Classical Heisenberg spins on the bcc lattice, with J₁, J₂, J₄ and J₅

The infinite bcc lattice consists of the integer points (x, y, z) with all three coordinates even or all odd, with metric R² = x² + y² + z². Each site has a classical unit vector S in three dimensions, and H = Σ J Sᵢ·Sⱼ, counting each pair once, with couplings labelled by symmetry class.

class | R² | example | pairs per site
1 | 3 | (0,0,0) to (1,1,1) | 4
2 | 4 | (0,0,0) to (2,0,0) | 3
4 | 11 | (0,0,0) to (3,1,1) | 12
5 | 12 | (0,0,0) to (2,2,2) | 4

Bound the ground-state energy per site, E₀, for (J₁, J₂, J₄, J₅) = (−4, 3, 1, −1), (−2, 2, 1, 1), (20, −16, −9, 18) and (8, 4, −5, −8).

Decimal bounds are rounded outwards (lower ones down, upper ones up). The field that saturates the spins is rounded up, and gaps come from the printed bounds.

The Luttinger–Tisza method relaxes |S| = 1 on every site to ⟨|S|²⟩ = 1 on average. The energy is then a quadratic form in Fourier modes, so E₀ ≥ min λ(k), where λ is Λ = ½ Σ J e^(ik·r), summed over the separations r. Here k·r = ux + vy + wz.
Λ = 4J₁ cos u cos v cos w + J₂(cos 2u + cos 2v + cos 2w) + 4J₄(cos 3u cos v cos w + cos u cos 3v cos w + cos u cos v cos 3w) + 4J₅ cos 2u cos 2v cos 2w

Symmetric points of the zone give:
k₁ = (0°, 0°, 0°): 4J₁ + 3J₂ + 12J₄ + 4J₅
k₂ = (180°, 0°, 0°): 3J₂ + 4J₅ − 4J₁ − 12J₄
k₃ = (90°, 90°, 0°): 4J₅ − J₂
k₄ = (90°, 90°, 90°): −3J₂ − 4J₅

For (−4, 3, 1, −1), in terms of each class's mean C = ⟨Sᵢ·Sⱼ⟩, the energy per site is E = −16C₁ + 9C₂ + 12C₄ − 4C₅ ≥ −41. A squared sum of the spins a, b, c, … of a cluster is never negative, and averaging it over the cluster's symmetry images constrains these means. Brackets give the classes of its pairs. Elaborate squares can do better than simple ones, but are listed only where they match the best bound from λ.
On the 5-site cluster a (0,0,0), b (2,2,0), c (1,−1,1), d (−1,1,1), e (0,0,2) [ac, ad, ce, de in class 1; ae in 2; ab, cd in a further class 3, with R² = 8; bc, bd in 4; be in 5], L₁ = ⟨|b + c + d − a − e|²⟩ = 5 − 8C₁ + 2C₂ + 4C₄ − 2C₅ ≥ 0.
On the 6-site cluster a (1,1,−1), b (0,0,0), c (2,0,0), d (0,2,0), e (−1,−1,1), f (1,1,1) [ab, ac, ad, be, bf, cf, df in 1; af, bc, bd in 2; cd, ef in 3; ce, de in 4; ae in 5], ⟨|b + c + d + e − a − f|²⟩ = 6 − 10C₁ + 6C₂ + 4C₄ − 2C₅, so L₂ = 3 − 5C₁ + 3C₂ + 2C₄ − C₅ ≥ 0.
On a (0,0,0), b (2,2,0), c (3,−1,1), d (1,1,1), e (0,0,2) [ad, bd, de in 1; ae in 2; ab, cd in 3; ac, bc, ce in 4; be in 5], L₃ = ⟨|a + b + c − d + e|²⟩ = 5 − 6C₁ + 2C₂ + 6C₄ + 2C₅ ≥ 0.
On a (0,0,0), b (2,2,0), c (3,1,1), d (1,3,1), e (0,0,2) [bc, bd in 1; ae in 2; ab, cd in 3; ac, ad, ce, de in 4; be in 5], L₄ = ⟨|a − b + c + d + e|²⟩ = 5 − 4C₁ + 2C₂ + 8C₄ − 2C₅ ≥ 0. So E + 261/22 = (5/88)L₁ + (26/11)L₂ + (3/44)L₃ + (73/88)L₄ ≥ 0.
In floating point, λ = 1, 9, −7, −5 at the symmetric points. A numerical search suggests the line k = (q, q, q). Along it, with t = cos q, λ = −32t⁶ + 48t⁵ + 48t⁴ − 52t³ − 6t² − 5, which is least at t = 0.6534. The least found is −10.0919, at k = (49.2°, 49.2°, 49.2°). A grid of N steps along each reciprocal period misses at most B(2π/N)²/8, where B sums bounds on Λ's second derivatives in those phases. With B = 132, the grids N = 8, 64, 8192 (refined only where needed, in interval arithmetic) have the least λ = −9.8995, −10.0721, −10.0919, and so prove E₀ ≥ −20.1, −10.24, −10.0920, in 0.4 s.
Coplanar spins at azimuth k·r on the site at r, with k = (49.2°, 49.2°, 49.2°), all at polar angle 90° (as whenever none is given), have C = (0.278983, −0.146083, −0.360493, −0.003117) and E ≤ −10.0919. So −10.0920 ≤ E₀ ≤ −10.0919. Relative to the size of the upper bound, the gaps were 306% (bonds), 18% (squares) and 0.00099% (Luttinger–Tisza, all from the grid and rounding). The lower bound used only ⟨|S|²⟩ = 1, so it holds for every mode. The uniform mode has eigenvalue 1, so at magnetization M, E ≥ −10.0920 + 11.092M², and a field h ≥ 22.19, which adds −hM, saturates the spins.

For (−2, 2, 1, 1), E = −8C₁ + 6C₂ + 12C₄ + 4C₅ ≥ −30.
On the tetrahedron a (3,1,−1), b (0,0,0), c (0,2,0), d (3,1,1) [ad, bc in 2; ab, ac, bd, cd in 4], ⟨|a + b + c + d|²⟩ = 4 + 4C₂ + 8C₄, so L₅ = 1 + C₂ + 2C₄ ≥ 0.
On the sites of L₃, ⟨|a + b + c − d + 2e|²⟩ = 8 − 8C₁ + 4C₂ + 8C₄ + 4C₅, so L₆ = 2 − 2C₁ + C₂ + 2C₄ + C₅ ≥ 0. So E + 10 = 2L₅ + 4L₆ ≥ 0.
Here λ = 14, 6, 2, −10 at the symmetric points. The least found is −10, at k₄.
Coplanar spins with k = (90°, 90°, 90°) have C = (0, −1, 0, −1) and E = −10. So E₀ = −10. The gaps were 200% (bonds) and 0 (squares).

For (20, −16, −9, 18), E = 80C₁ − 48C₂ − 108C₄ + 72C₅ ≥ −308.
On (0,0,0), (1,1,1), (2,2,2) [ab, bc in 1; ac in 5], L₇ = ⟨|a + b + c|²⟩ = 3 + 4C₁ + 2C₅ ≥ 0.
On a (0,0,0), b (2,0,0), c (0,2,0), d (0,0,2), e (2,2,2) [ab, ac, ad in 2; bc, bd, be, cd, ce, de in 3; ae in 5], ⟨|2a − b − c − d + e|²⟩ = 8 − 12C₂ + 4C₅, so L₈ = 2 − 3C₂ + C₅ ≥ 0.
On a (1,1,−1), b (−2,0,0), c (0,0,0), d (1,−1,1), e (0,2,2) [ac, cd in 1; bc in 2; ad, ce in 3; ab, ae, bd, de in 4; be in 5], ⟨|a − 2b + c + d − e|²⟩ = 8 + 4C₁ − 4C₂ − 12C₄ + 4C₅, so L₉ = 2 + C₁ − C₂ − 3C₄ + C₅ ≥ 0.
On the tetrahedron a (1,1,−1), b (0,2,0), c (−1,−1,1), d (2,0,2) [ab in 1; ad, bc, cd in 4; ac, bd in 5], ⟨|b + d − a − c|²⟩ = 4 − 2C₁ − 6C₄ + 4C₅, so L₁₀ = 2 − C₁ − 3C₄ + 2C₅ ≥ 0. So E + 856/7 = (92/7)L₇ + (38/7)L₈ + (222/7)L₉ + (30/7)L₁₀ ≥ 0.
Here λ = −4, 52, 88, −24 at the symmetric points. A numerical search suggests the line k = (q, 0, 0). Along it, with t = cos q, λ = −144t³ + 112t² + 116t − 88, which is least at t = −0.3202. The least found is −108.9326, at k = (108.7°, 0°, 0°). With B = 1242, the grids N = 8, 64, 8192 have the least λ = −93.0122, −108.7130, −108.93261, and so prove E₀ ≥ −188.8, −110.3, −108.9328, in 0.2 s.
Coplanar spins with k = (108.7°, 0°, 0°) have C = (−0.3206130, 0.4018618, 0.0629288, −0.7944146) and E ≤ −108.9325. So −108.9328 ≤ E₀ ≤ −108.9325. The gaps were 183% (bonds), 12% (squares) and 0.00028% (Luttinger–Tisza, all from the grid and rounding).

For (8, 4, −5, −8), E = 32C₁ + 12C₂ − 60C₄ − 32C₅ ≥ −136.
On the sites of L₄, ⟨|b + c + d − a − 2e|²⟩ = 8 + 4C₁ + 4C₂ − 12C₄ − 4C₅, so L₁₁ = 2 + C₁ + C₂ − 3C₄ − C₅ ≥ 0.
On the tetrahedron a (−2,0,0), b (2,0,0), c (0,−2,2), d (0,2,2) [ac, ad, bc, bd in 5; ab, cd in a further class 6, with R² = 16], ⟨|a + b − c − d|²⟩ = 4 − 8C₅ + 4C₆, so 1 − 2C₅ + C₆ ≥ 0. On a (1,1,−1), b (2,0,0), c (2,2,0), d (−1,1,1), e (0,0,2), f (0,2,2) [ab, ac, de, df in 1; bc, ef in 2; ad, be, cf in 3; ae, af, bd, cd in 4; bf, ce in 5], ⟨|a + b + c − d − e − f|²⟩ = 6 + 8C₁ + 4C₂ − 8C₄ − 4C₅ − 6C₃, so 3 + 4C₁ + 2C₂ − 4C₄ − 2C₅ − 3C₃ ≥ 0. On a (0,0,0), b (2,0,0), c (−1,1,1), d (3,1,1), e (0,2,2), f (2,2,2) [ac, bd, ce, df in 1; ab, ef in 2; ae, bf in 3; ad, bc, cf, de in 4; af, be in 5; cd in 6], ⟨|a − b + c − d + e − f|²⟩ = 6 + 8C₁ − 4C₂ − 8C₄ − 4C₅ + 4C₃ − 2C₆, so 3 + 4C₁ − 2C₂ − 4C₄ − 2C₅ + 2C₃ − C₆ ≥ 0. Adding these three with weights 3, 2 and 3 cancels C₃ and C₆ and leaves 18 + 20C₁ − 2C₂ − 20C₄ − 16C₅ ≥ 0, or L₁₂ = 9 + 10C₁ − C₂ − 10C₄ − 8C₅ ≥ 0. So E + 48 = 14L₁₁ + (9/5)L₁₂ + (1/5)(1 − C₂) + (18/5)(1 − C₅) ≥ 0.
Here λ = −48, 8, −36, 20 at the symmetric points. The least found is −48, at k₁.
Collinear spins with k = (0°, 0°, 0°) have C = (1, 1, 1, 1) and E = −48. So E₀ = −48. The gaps were 183% (bonds) and 0 (squares).